Weighted Anderson clusters for the spin-(3/2, 1) Heisenberg chain with three-site exchange

Each cell n ∈ ℤ has spins aₙ and bₙ of lengths 3/2 and 1 (ħ = 1), and

H = Σₙ [aₙ·bₙ + bₙ·aₙ₊₁ − 0.25 ({aₙ·bₙ, bₙ·aₙ₊₁} + {bₙ·aₙ₊₁, aₙ₊₁·bₙ₊₁})],

where braces are an anticommutator. Bound the ground-state energy per cell, e, by sharing each coupling among its copies in a finite cluster, equally and then optimally.

Gaps come from the printed, rounded bounds.

If the translates of K add up to H, then e is at least K's lowest level. All bounds are verified and rounded outwards. On the consecutive sites a₁, b₁, a₂, b₂ (written a₁…b₂), equal shares give

K = (1/2) (a₁·b₁ + a₂·b₂) + b₁·a₂ − (1/4) ({a₁·b₁, b₁·a₂} + {b₁·a₂, a₂·b₂}).

The lowest sectors of K begin at −4.602 for total spin 0 (3 multiplets), −7.944 for 1 (7), −6.496 for 2 (8) and −3.215 for 3 (6). So e ≥ −7.944.

The lowest multiplet has ⟨a₁·b₁⟩ = −1.77 and ⟨a₂·b₂⟩ = −2.28. To first order, moving part of a positive coupling to a copy with a higher mean raises the level. Optimizing and rounding gives

K = 1.75 a₁·b₁ − 0.75 a₂·b₂ + b₁·a₂ − 0.25 {a₁·b₁, b₁·a₂} − 0.25 {b₁·a₂, a₂·b₂}.

The lowest sectors of K begin at −4.602 for total spin 0, −7.5604 for 1, −7.366 for 2 and −7.147 for 3. So e ≥ −7.561. This cluster's −7.554 in the table below uses the shares before rounding.

Matrix-product states of bond dimension χ give e ≤ −7.054 (χ = 2), −7.160 (χ = 4) and −7.180 (χ = 8 to 48). For 6 of the 10 clusters tried, picked by their results, the table has the lower bound with equal shares, that level's total spin, and the bound with optimized shares. A gap is the distance to −7.180 as a fraction of |e| ≈ 7.180.

cluster | spins | states | equal shares | total spin | gap | optimized | gap | time
a₁…b₂ | 4 | 144 | −7.944 | 1 | 11% | −7.554 | 5.2% | 0.05 s
a₁…a₃ | 5 | 576 | −7.449 | 5/2 | 3.7% | −7.365 | 2.6% | 0.09 s
a₁…b₃ | 6 | 1728 | −7.578 | 3/2 | 5.5% | −7.349 | 2.4% | 0.2 s
b₁…b₄ | 7 | 5184 | −7.703 | ½ | 7.3% | −7.342 | 2.3% | 1 s
a₁…a₄ | 7 | 6912 | −7.317 | 3 | 1.9% | −7.284 | 1.4% | 0.5 s
a₁…b₄ | 8 | 20736 | −7.452 | 2 | 3.8% | −7.277 | 1.4% | 2 s

So −7.277 ≤ e ≤ −7.180. The lower bound comes from the row a₁…b₄, whose shares are listed below. On a₁…b₃ optimizing gains 0.229. With the rest kept equal, reweighting aₙ·bₙ and bₙ·aₙ₊₁ alone recovers 99.8% of the unrounded gain; {aₙ·bₙ, bₙ·aₙ₊₁} and {bₙ·aₙ₊₁, aₙ₊₁·bₙ₊₁} alone, 27% (separate gains need not add up).

On a₁…b₄, the rounded shares below, listed from left to right, prove e ≥ −7.277. At the optimum, some state of the lowest level gives all copies of a term one mean. The means are uncertified.

term | copies' means at equal shares | new shares | common mean at the optimum | trial state
aₙ·bₙ | −1.83, −1.87, −1.86, −2.34 | 0.32, 0.54, 0.32, −0.18 | −1.934 | −1.920
bₙ·aₙ₊₁ | −2.05, −1.95, −1.95 | 0.2, 0.53, 0.27 | −1.940 | −1.920
{aₙ·bₙ, bₙ·aₙ₊₁} | 6.45, 6.28, 6.30 | −0.07, −0.12, −0.06 | 6.468 | 6.342
{bₙ·aₙ₊₁, aₙ₊₁·bₙ₊₁} | 7.29, 6.96, 8.66 | −0.09, −0.1, −0.06 | 7.141 | 7.022

Periodic rings have the uncertified energies per cell −7.2719 for 3 cells (inside [−7.277, −7.180]) and −7.2105 for 4 (inside).

With coupling J on {aₙ·bₙ, bₙ·aₙ₊₁} and {bₙ·aₙ₊₁, aₙ₊₁·bₙ₊₁}, the cluster a₁…b₂ has these rounded best shares. The upper bounds use χ ≤ 16.

J | equal-share bound | shares of aₙ·bₙ | e ≥ | e ≤
−0.125 | −6.027 | 1.4, −0.4 | −5.767 | −5.513
−0.375 | −9.867 | 2.25, −1.25 | −9.351 | −8.853
−0.5 | −11.792 | 2.7, −1.7 | −11.175 | −10.527
−0.75 | −15.646 | 3.5, −2.5 | −14.754 | −13.879